The first electron miniband of a nonpolar GaN/AlGaN superlattice with two layers in 2 nm

At zero in-plane momentum, an electron's envelope u(z) has H = −(d/dz) p (d/dz) + V, with p = (38.1/m) meV nm² for a relative mass m. These model layers repeat without end:

layer | material | d (nm) | V (meV) | m
1 | Al0.5Ga0.5N | 0.5 | 850 | 0.26
2 | GaN | 1.5 | 0 | 0.2

Enclose miniband 1 for all Bloch vectors, in meV.

All bounds are rounded outwards (lower ones down, upper ones up). Widths, gaps and percentages come from the printed bounds.

A free (Neumann) cut lets u jump, so it can only lower the levels. A hard (Dirichlet) one forces u = 0, and can only raise them. Neither leaves any dependence on the Bloch vector. Cutting all two interfaces leaves boxes with levels V + p(jπ/d)², from j = 0 if free and j = 1 if hard. Here p ≈ 146.54, 190.5 and pπ²/d² ≈ 5785, 835.6. Rounded outwards, the free levels start 0, 835 and the hard ones 836, 3343.

Each level is certified by a count. A layer's solution with end values u and w gives ⟨H − E⟩ = a(u² + w²) − 2buw, where q = √(|E − V|/p), a = pq cot qd and b = pq/sin qd (hyperbolic if E < V). Adding these forms gives an exact Schur complement, a cyclic matrix in which neighbouring interfaces couple by −b (the last by +b if u is antiperiodic). So the levels below E number Σ ⌊qd/π⌋, over layers with E > V, plus that matrix's negative pivots (Wittrick–Williams).

By Floquet theory the bottom of miniband 1 is the first periodic level. At E = 170.8, with p and q unrounded in the later columns:

layer | E − V | q | qd | a | b
1 | −679.2 | 2.1529 | 1.076 | 398.3972 | 243.2929
2 | 170.8 | 0.9469 | 1.420 | 27.3489 | 182.4428

From the interface before layer 1, the diagonal is 425.7461, 425.7461 and the corner entry −425.7357. These rounded entries have pivots 426, 0.021, of the same signs as the exact ones, so the count is 0 + 0 = 0 and the bottom is above 170.8.

The top of miniband 1 is the first antiperiodic level. At E = 436.7:

layer | E − V | q | qd | a | b
1 | −413.3 | 1.6794 | 0.840 | 358.925 | 261.272
2 | 436.7 | 1.5141 | 2.271 | −243.088 | 377.204

From the interface before layer 1, the diagonal is 115.837, 115.837 and the corner entry 115.932. These rounded entries have pivots 116, −0.19, of the same signs as the exact ones, so the count is 0 + 1 = 1 and the top is below 436.7.

Bisecting on the same count gives the levels for each choice of cut:

cut at | bottom ≥ | top ≤ | excess over the last row's width | time
every interface | 0 | 836 | 214% | –
middle of layer 1 only | 170.80 | 436.67 | none to these digits | 38 ms on average
middle of layer 2 only | 170 | 842 | 153% | –
no cut | 170.80 | 436.67 | – | 31 ms

With no cut, the bottom is also at most 170.81 and the top at least 436.66, so the width lies in [265.85, 265.87]. Miniband 2 starts in [841.36, 841.37], so the gap above lies in [404.69, 404.71].